Necessary and sufficient conditions for the well e^(−√r)/r to bind

In the continuum in three dimensions, H = −∇² − g v(r) (ħ = 1, mass ½), with v(r) = e^(−√r)/r. For angular momenta ℓ = 0, 1, 2, 4, 6, 7 and 15, bound the coupling at which the first bound state appears.

Bounds and their coefficients are rounded outwards (lower bounds down, sufficient couplings up). The table of lower bounds and the errors come from the printed numbers.

With t = ln r and λ = ℓ + ½, a sector binds exactly when some w(t), which stands for √r times the radial function, has ∫(w′² + λ²w²) dt < g∫q w² dt, where q = r²v. Hölder's inequality and the sharp Sobolev inequality on the line then require g^p I(p) ≥ C(2λ)^(2p−1), with I(p) = ∫q^p dt and C = p^p Γ(p)²/((p − 1)^(p−1) Γ(2p)) (Glaser–Martin–Grosse–Thirring). p = 1 is Bargmann's condition.

I(1) = ∫ e^(−√r) dr = 2, so g ≥ λ
I(5/4) = ∫ r^(1/4) e^(−5√r/4) dr = 0.384√5 √π ≈ 1.52192, so g ≥ 1.8426λ^(6/5)
I(3/2) = ∫ √r e^(−3√r/2) dr = 32/27 ≈ 1.18519, so g ≥ 2.2802λ^(4/3)
I(2) = ∫ r e^(−2√r) dr = 3/4 = 0.75, so g ≥ 8λ^(3/2)/3
I(3) = ∫ r²e^(−3√r) dr = 80/243 ≈ 0.329218, so g ≥ 2.7965λ^(5/3)
I(4) = ∫ r³e^(−4√r) dr = 315/2048 ≈ 0.153809, so g ≥ 2.7399λ^(7/4)
I(6) = ∫ r⁵e^(−6√r) dr = 1925/52488 ≈ 0.0366750, so g ≥ 2.5884λ^(11/6)
p → ∞ is Hardy's bound. q peaks at r ≈ 4.00, where dq/dr = (1 − √r/2)e^(−√r) vanishes, and q ≤ 0.54135 gives g ≥ 1.8472λ².

The resulting lower bounds on g are:
ℓ | p = 1 | 5/4 | 3/2 | 2 | 3 | 4 | 6 | ∞
0 | 0.500 | 0.802 | 0.904 | 0.9428 | 0.880 | 0.814 | 0.726 | 0.461
1 | 1.50 | 2.99 | 3.91 | 4.89 | 5.496 | 5.570 | 5.44 | 4.15
2 | 2.50 | 5.53 | 7.73 | 10.5 | 12.8 | 13.61 | 13.886 | 11.5
4 | 4.50 | 11.2 | 16.9 | 25.4 | 34.3 | 38.0 | 40.79 | 37.4
6 | 6.50 | 17.4 | 27.6 | 44.1 | 63.3 | 72.4 | 80.0 | 78.0
7 | 7.50 | 20.6 | 33.4 | 54.7 | 80.3 | 93.1 | 104.0 | 103.9
15 | 15.5 | 49.4 | 88.1 | 162 | 269 | 331 | 393 | 443

As v never rises, the s wave also needs √g ∫√v dr ≥ π/2 (Calogero–Cohn), and ∫√v dr = 4 gives g ≥ 0.154.

Any trial w gives a sufficient coupling, the left side's integral over the right's. Calogero's has a kink at r = R, and the Sobolev optimizers are smooth.
ℓ = 0: √min(r/R, R/r) with R = 3.5 gives 1/0.82251, or 1.216. sech(ln(r/3.1)/2) gives (4/3)/1.40412, or 0.9496.
ℓ = 1: min(r/R, R/r)^(3/2) with R = 3.8 gives 3/0.34344, or 8.74. sech³(ln(r/3.5)/2) gives (192/35)/0.982071, or 5.5859.
ℓ = 2: min(r/R, R/r)^(5/2) with R = 3.9 gives 5/0.21243, or 23.6. sech⁵(ln(r/3.7)/2) gives (2560/231)/0.797022, or 13.9046.
ℓ = 4: min(r/R, R/r)^(9/2) with R = 4 gives 9/0.11957, or 75.3. sech⁸(9 ln(r/3.8)/16) gives (294912/12155)/0.582791, or 41.632.
ℓ = 6: min(r/R, R/r)^(13/2) with R = 4 gives 13/0.083039, or 156.6. sech⁸(13 ln(r/3.9)/16) gives (32768/935)/0.413803, or 84.70.
ℓ = 7: min(r/R, R/r)^(15/2) with R = 4 gives 15/0.072019, or 209. sech⁸(15 ln(r/3.9)/16) gives (98304/2431)/0.360781, or 112.1.
ℓ = 15: min(r/R, R/r)^(31/2) with R = 4 gives 31/0.034907, or 889. sech⁸(31 ln(r/4)/16) gives (1015808/12155)/0.177061, or 472.

A validated node count gives the true thresholds, and relative errors are measured from the middle of its interval. The table has them for the better upper bound and for the best finite p above. Its last columns share out the latter's loss, unless that is negligible, between the two inequalities, in the true state (uncertified).
ℓ | between | upper bound's error | p | its error | Hölder's share | Sobolev's
0 | 0.94807 and 0.94808 | 0.16% | 2 | 0.56% | 80% | 20%
1 | 5.58120 and 5.58121 | 0.084% | 4 | 0.20% | 72% | 28%
2 | 13.89842 and 13.89843 | 0.044% | 6 | 0.089% | 69% | 31%
4 | 41.6106 and 41.6107 | 0.051% | 6 | 2.0% | 53% | 47%
6 | 84.098 and 84.099 | 0.72% | 6 | 4.9% | 53% | 47%
7 | 110.88 and 110.89 | 1.1% | 6 | 6.2% | 53% | 47%
15 | 458.1 and 458.2 | 3.0% | 6 | 14% | 53% | 47%